The second light-hole miniband of a GaAs/AlGaAs superlattice with ten layers in 37.5 nm

At zero in-plane momentum, a light hole's envelope u(z) has H = −(d/dz) p (d/dz) + V, with p = (38.1/m) meV nm² for a relative mass m. These model layers repeat without end:

layer | material | d (nm) | V (meV) | m
1 | Al0.4Ga0.6As | 1 | 200 | 0.13
2 | GaAs | 6 | 0 | 0.09
3 | Al0.4Ga0.6As | 1 | 200 | 0.13
4 | Al0.1Ga0.9As | 7 | 50 | 0.1
5 | Al0.2Ga0.8As | 2 | 100 | 0.11
6 | GaAs | 6 | 0 | 0.09
7 | Al0.2Ga0.8As | 2.5 | 100 | 0.11
8 | GaAs | 5 | 0 | 0.09
9 | Al0.2Ga0.8As | 3 | 100 | 0.11
10 | GaAs | 4 | 0 | 0.09

Enclose miniband 2 for all Bloch vectors, in meV.

All bounds are rounded outwards (lower ones down, upper ones up). Widths, gaps and percentages come from the printed bounds.

A free (Neumann) cut lets u jump, so it can only lower the levels. A hard (Dirichlet) one forces u = 0, and can only raise them. Neither leaves any dependence on the Bloch vector. Cutting all ten interfaces leaves boxes with levels V + p(jπ/d)², from j = 0 if free and j = 1 if hard. Here p ≈ 293.1, 423.3, 293.1, 381.0, 346.364, 423.3, 346.364, 423.3, 346.364, 423.3 and pπ²/d² ≈ 2893, 116.1, 2893, 76.74, 854.6, 116.1, 547.0, 167.1, 379.8, 261.1. Rounded outwards, the free levels start 0, 0, 0 and the hard ones 117, 117, 127.

Cutting through the middles of layers 1, 3, 5, 7 and 9 leaves five wells.

between layers | lowest free levels ≥ | lowest hard levels ≤
1 and 3 | 23.2, 136.0 | 77.2
3 and 5 | 62.3 | 100.1
5 and 7 | 22.2, 109.0 | 58.8, 237.9
7 and 9 | 29.2 | 68.3, 276.9
9 and 1 | 35.9 | 109.7

Sorted, these put miniband 2 in [23.2, 68.3] and miniband 3 above 29.2, which doesn't separate them.

Each level is certified by a count. A layer's solution with end values u and w gives ⟨H − E⟩ = a(u² + w²) − 2buw, where q = √(|E − V|/p), a = pq cot qd and b = pq/sin qd (hyperbolic if E < V). Adding these forms gives an exact Schur complement, a cyclic matrix in which neighbouring interfaces couple by −b (the last by +b if u is antiperiodic). So the levels below E number Σ ⌊qd/π⌋, over layers with E > V, plus that matrix's negative pivots (Wittrick–Williams).

By Floquet theory the bottom of miniband 2 is the second antiperiodic level. At E = 34.6, with p and q unrounded in the later columns:

layer | E − V | q | qd | a | b
1 | −165.4 | 0.7512 | 0.751 | 346.24 | 267.22
2 | 34.6 | 0.2859 | 1.715 | −17.62 | 122.30
3 | −165.4 | 0.7512 | 0.751 | 346.24 | 267.22
4 | −15.4 | 0.2010 | 1.407 | 86.36 | 39.89
5 | −65.4 | 0.4345 | 0.869 | 214.73 | 153.16
6 | 34.6 | 0.2859 | 1.715 | −17.62 | 122.30
7 | −65.4 | 0.4345 | 1.086 | 189.19 | 114.63
8 | 34.6 | 0.2859 | 1.429 | 17.22 | 122.25
9 | −65.4 | 0.4345 | 1.304 | 174.47 | 88.25
10 | 34.6 | 0.2859 | 1.144 | 55.10 | 132.98

From the interface before layer 1, the diagonal is 401.34, 328.62, 328.62, 432.60, 301.09, 197.11, 171.57, 206.41, 191.69, 229.57 and the corner entry 132.98. These rounded entries have pivots 401, 151, 229, 121, 288, 116, 42.2, −105, 334, 3.5, of the same signs as the exact ones, so the count is 0 + 1 = 1 and the bottom is above 34.6.

The top of miniband 2 is the second periodic level. At E = 35.9:

layer | E − V | q | qd | a | b
1 | −164.1 | 0.7483 | 0.748 | 345.84 | 267.41
2 | 35.9 | 0.2912 | 1.747 | −21.98 | 125.22
3 | −164.1 | 0.7483 | 0.748 | 345.84 | 267.41
4 | −14.1 | 0.1924 | 1.347 | 83.93 | 40.90
5 | −64.1 | 0.4302 | 0.860 | 213.94 | 153.53
6 | 35.9 | 0.2912 | 1.747 | −21.98 | 125.22
7 | −64.1 | 0.4302 | 1.075 | 188.25 | 115.05
8 | 35.9 | 0.2912 | 1.456 | 14.21 | 124.09
9 | −64.1 | 0.4302 | 1.291 | 173.40 | 88.70
10 | 35.9 | 0.2912 | 1.165 | 52.99 | 134.18

From the interface before layer 1, the diagonal is 398.83, 323.86, 323.86, 429.77, 297.87, 191.96, 166.27, 202.46, 187.61, 226.39 and the corner entry −134.18. These rounded entries have pivots 399, 145, 215, 97.8, 281, 108, 21.1, −425, 224, −4.4, of the same signs as the exact ones, so the count is 0 + 2 = 2 and the top is below 35.9.

Bisecting on the same count gives the levels for each choice of cut:

cut at | bottom ≥ | top ≤ | excess over the last row's width | time
every interface | 0 | 117 | 1.0×10⁴% | –
every barrier | 23.2 | 68.3 | 3822% | 0.5 s
middle of layer 1 only | 31.2 | 46.8 | 1257% | 0.1 s on average
middle of layer 2 only | 33.0 | 44.8 | 926% | –
middle of layer 3 only | 30.98 | 40.55 | 732% | –
middle of layer 4 only | 34.51 | 35.96 | 26% | –
middle of layer 5 only | 34.36 | 37.76 | 196% | –
middle of layer 6 only | 33.49 | 42.82 | 711% | –
middle of layer 7 only | 31.4 | 42.3 | 848% | –
middle of layer 8 only | 32.57 | 35.90 | 190% | –
middle of layer 9 only | 33.09 | 37.01 | 241% | –
middle of layer 10 only | 32.13 | 42.14 | 770% | –
no cut | 34.67 | 35.82 | – | 0.1 s

The free cut in layer 3 loses about 3.7 at the bottom. Adding γu² just after it and subtracting γu² just before it changes nothing in the uncut crystal, but makes the bound 32.99 at γ = −65, 34.67 at γ = −130 and 30.16 at γ = −260 meV nm. These γ are chosen from the uncut crystal's edge state, as about half, once and twice its p(du/dz)/u ≈ −129 there.

With no cut, the bottom is also at most 34.68 and the top at least 35.81, so the width lies in [1.13, 1.15]. Miniband 1 ends in [30.16, 30.17], so the gap below lies in [4.50, 4.52]. Miniband 3 starts in [46.86, 46.87], so the gap above lies in [11.04, 11.06].